Free energy of the Ising antiferromagnet on the maple-leaf lattice

The infinite maple-leaf lattice has sites A to F in each cell (x,y). The bonds are A–B, A–C, A–D, A–E(0,−1), A–F(0,−1), B–C, B–D(−1,0), B–E(−1,0), B–F(0,−1), C–D, C–E(−1,0), C–F, D–E, D–F, E–F and their translates, where a bare letter means cell 0. Each site has a spin + or −, and δᵢⱼ is 1 for equal spins and 0 otherwise. The Boltzmann weight has a factor (2/3)^δᵢⱼ for each bond. Up to a shift of the energy's zero, that is H = −ΣJσᵢσⱼ with βJ = −0.203. Z sums these weights on a box of N sites with free boundaries. Bound p = lim (ln Z)/N, which is −βf per site.

Bounds are rounded outwards (lower ones down, upper ones up). Gaps and percentages come from the printed numbers.

The best product state found is uniform. By Gibbs–Bogoliubov, p is at least any state's entropy plus its mean log weight, here ln 2 + (5/4) ln(2/3), so p ≥ 0.1863.

Order the sites by y, then x, then letter, and write the weight as a product of one factor W per site, which depends on that site and on a few earlier ones, its shield. Summing over the last site turns its W into a number R(shield), and so on backwards, so each site multiplies Z by between min R and max R. Moving a positive factor from some sites in one W to their translates in another leaves p unchanged, and can make R more even. Each site is numbered 0, and its shield 1, 2, … is the first k of its list, but always includes those before the semicolon, with which it interacts.
A: F(0,−1), E(0,−1); E(−1,0), D(−1,0), F(1,−1), E(1,−1), F(2,−1), F(−1,0), E(2,−1), F(3,−1)
B: A, E(−1,0), D(−1,0), F(0,−1); F(1,−1), E(1,−1), F(−1,0), F(2,−1), E(2,−1), F(−2,0)
C: B, A, E(−1,0); F(1,−1), E(1,−1), F(−1,0), F(2,−1), E(2,−1), F(−2,0), E(−2,0)
D: C, A; F(1,−1), E(1,−1), F(2,−1), F(−1,0), E(−1,0), E(2,−1), F(3,−1), F(−2,0)
E: D; F(1,−1), C, E(1,−1), F(2,−1), F(−1,0), E(−1,0), E(2,−1), F(3,−1), F(−2,0)
F: E, D, C; F(−1,0), E(−1,0), F(2,−1), F(−2,0), F(1,−1), E(−2,0), E(1,−1)
Shield states are listed up to reversing all spins.

With nothing moved, only the sites that interact with site 0 matter.
A: W = (2/3)^(δ₀₁ + δ₀₂), so R(++) = 4/9 + 1 = 13/9, R(+−) = 2×2/3 = 4/3.
B: W = (2/3)^(δ₀₁ + δ₀₂ + δ₀₃ + δ₀₄), so R(++++) = 16/81 + 1 = 97/81, R(++−−) = R(+−+−) = R(+−−+) = 2×4/9 = 8/9, and otherwise R = 26/27.
C: W = (2/3)^(δ₀₁ + δ₀₂ + δ₀₃), so R(+++) = 8/27 + 1 = 35/27, R(++−) = R(+−+) = R(+−−) = 4/9 + 2/3 = 10/9.
D: W = (2/3)^(δ₀₁ + δ₀₂), so R(++) = 4/9 + 1 = 13/9, R(+−) = 2×2/3 = 4/3.
E: W = (2/3)^δ₀₁, and R = 2/3 + 1 = 5/3 always.
F: W = (2/3)^(δ₀₁ + δ₀₂ + δ₀₃), so R(+++) = 8/27 + 1 = 35/27, R(++−) = R(+−+) = R(+−−) = 4/9 + 2/3 = 10/9.
Hence 4/3 × 8/9 × 10/9 × 4/3 × 5/3 × 10/9 ≤ e^(6p) ≤ 13/9 × 97/81 × 35/27 × 13/9 × 5/3 × 35/27, and 0.196 ≤ p ≤ 0.325.

At k = 1, move factors from 1,2 of A to 0,1 of F; 1,2 of C to 0,1 of B; 1,3 of C to 0,2 of B; 1,2 of D to 0,2 of C; 2,3 of F to 0,1 of D and 1,2 of F to 0,1 of E.
A: W = (2/3)^(δ₀₁ + δ₀₂) · (11/12)^δ₁₂, so R(++) = 11/27 + 11/12 = 143/108, R(+−) = 2×2/3 = 4/3.
B: W = (2/3)^(δ₀₁ + δ₀₂ + δ₀₃ + δ₀₄) · (14/13)^δ₀₁ · (12/11)^δ₀₂, so R(++++) = 0.232 + 1 = 1.232, R(+++−) = R(++−+) = 0.348 + 0.667 = 1.015, R(++−−) = 0.52214 + 0.44444 ≈ 0.9666, R(+−++) = 0.319 + 0.727 = 1.046, R(+−+−) = R(+−−+) = 0.47863 + 0.48485 ≈ 0.9635, R(+−−−) = 0.718 + 0.323 = 1.041.
C: W = (2/3)^(δ₀₁ + δ₀₂ + δ₀₃) · (13/14)^(−δ₀₂ + δ₁₂) · (11/12)^δ₁₃, so R(+++) = 0.272 + 0.851 = 1.123, R(++−) = 0.444 + 0.619 = 1.063, R(+−+) = 0.4074 + 0.6581 ≈ 1.066, R(+−−) = 0.6667 + 0.4786 ≈ 1.145.
D: W = (2/3)^(δ₀₁ + δ₀₂) · (13/14)^δ₁₂ · (12/11)^δ₀₁, so R(++) = 104/231 + 13/14 = 91/66, R(+−) = 8/11 + 2/3 = 46/33.
E: W = (2/3)^δ₀₁ · (15/14)^δ₀₁, and R = 5/7 + 1 = 12/7 always.
F: W = (2/3)^(δ₀₁ + δ₀₂ + δ₀₃) · (12/11)^(δ₀₁ − δ₂₃) · (14/15)^δ₁₂, so R(+++) = 112/405 + 77/90 = 917/810, R(++−) = 224/495 + 28/45 = 532/495, R(+−+) = 16/33 + 2/3 = 38/33, R(+−−) = 2/3 + 11/27 = 29/27.
Hence, rounding outwards, 143/108 × 0.9634 × 1.063 × 91/66 × 12/7 × 29/27 ≤ e^(6p) ≤ 4/3 × 1.233 × 1.146 × 46/33 × 12/7 × 38/33, and 0.206 ≤ p ≤ 0.275.

At k = 2, move factors from 1,2 of A to 0,1 of F; 1,4 of B to 0,1 of A; 2,3 of B to 0,1 of E; 2,4 of B to 0,2 of E; 1,2 of C to 0,1 of B; 1,3 of C to 0,2 of B; 1,2 of D to 0,2 of C; 2,3 of F to 0,1 of D; 1,2 of F to 0,1 of E and 3,4 of B to 1,2 of E.
A: W = (2/3)^(δ₀₁ + δ₀₂) · (13/14)^δ₁₂ · (18/17)^δ₀₁, so R(++) = 52/119 + 13/14 = 325/238, R(+−) = 12/17 + 2/3 = 70/51.
B: W = (2/3)^(δ₀₁ + δ₀₂ + δ₀₃ + δ₀₄) · (17/18)^δ₁₄ · (16/17)^δ₂₃ · (17/19)^δ₂₄ · (15/14)^δ₀₁ · (13/12)^δ₀₂ · (46/47)^δ₃₄, so R(++++) = 0.9569, R(+++−) = 0.9511, R(++−+) = 0.8540, R(++−−) = 0.9399, R(+−++) = 0.2934 + 0.6676 = 0.9610, R(+−+−) = 0.8569, R(+−−+) = 0.4233 + 0.4280 = 0.8513, R(+−−−) = 0.8533.
C: W = (2/3)^(δ₀₁ + δ₀₂ + δ₀₃) · (14/15)^(−δ₀₂ + δ₁₂) · (12/13)^δ₁₃, so R(+++) = 32/117 + 56/65 = 664/585, R(++−) = 4/9 + 28/45 = 16/15, R(+−+) = 16/39 + 60/91 = 292/273, R(+−−) = 2/3 + 10/21 = 8/7.
D: W = (2/3)^(δ₀₁ + δ₀₂) · (14/15)^δ₁₂ · (13/12)^δ₀₁, so R(++) = 182/405 + 14/15 = 112/81, R(+−) = 13/18 + 2/3 = 25/18.
E: W = (2/3)^δ₀₁ · (17/16)^δ₀₁ · (19/17)^δ₀₂ · (16/15)^δ₀₁ · (47/46)^δ₁₂, so R(++) = 0.863 + 1.022 = 1.885, R(+−) = 0.7556 + 1.1176 ≈ 1.873.
F: W = (2/3)^(δ₀₁ + δ₀₂ + δ₀₃) · (14/13)^δ₀₁ · (12/13)^δ₂₃ · (15/16)^δ₁₂, so R(+++) = 0.2761 + 0.8654 ≈ 1.142, R(++−) = 0.449 + 0.625 = 1.074, R(+−+) = 0.4786 + 0.6667 ≈ 1.145, R(+−−) = 0.663 + 0.410 = 1.073.
Hence, rounding outwards, 325/238 × 0.8512 × 16/15 × 112/81 × 1.873 × 1.072 ≤ e^(6p) ≤ 70/51 × 0.9611 × 8/7 × 25/18 × 1.885 × 1.146, and 0.206 ≤ p ≤ 0.252.

Next, arbitrary moved factors are optimized for each side separately, the lower one by a local search. The upper bound is then the Markov entropy decomposition, which replaces the entropy per site by that of a site given its shield. Gaps are relative to Δ = p − 0.1863, the gain over uniformly random states, which is 0.0422 at the midpoint of the best bounds.
k | shield states | p ≥ | p ≤ | gap/Δ | time
1 | 21 | 0.210 | 0.248 | 90% | 0.1 s
2 | 22 | 0.210 | 0.248 | 90% | 0.1 s
3 | 28 | 0.222 | 0.235 | 31% | 0.1 s
4 | 48 | 0.2275 | 0.2295 | 4.7% | 0.1 s
6 | 192 | 0.22844 | 0.22857 | 0.31% | 0.2 s
8 | 768 | 0.2284984 | 0.2285070 | 0.020% | 0.7 s
10 | 3,072 | 0.2285015 | 0.2285039 | 0.0057% | 14 s

The Bethe approximation, 0.2373, lies 21% of Δ above the best upper bound. At k = 6, the upper bound is 0.325 with nothing moved, no better with one-site factors, 0.22879 with pairs, no better with triples and 0.22857 with four-site factors, as with all factors.

The local distribution that attains the k = 10 upper bound has, uncertified, ⟨δᵢⱼ⟩ = 0.424, against 0.500 in the product state. With the weight (2/3)^(δᵢⱼ) changed to w^(δᵢⱼ), the bounds on p are these.
w | product state ≥ | k = 6 ≥ | k = 6 ≤
1/3 | −0.598 | −0.4445 | −0.4383
1/2 | −0.174 | −0.0644 | −0.0631
3/5 | 0.054 | 0.11844 | 0.11879
2/3 | 0.186 | 0.22844 | 0.22857
3/4 | 0.333 | 0.355931 | 0.355960
4/5 | 0.414 | 0.4281091 | 0.4281179
7/8 | 0.526 | 0.53143251 | 0.53143328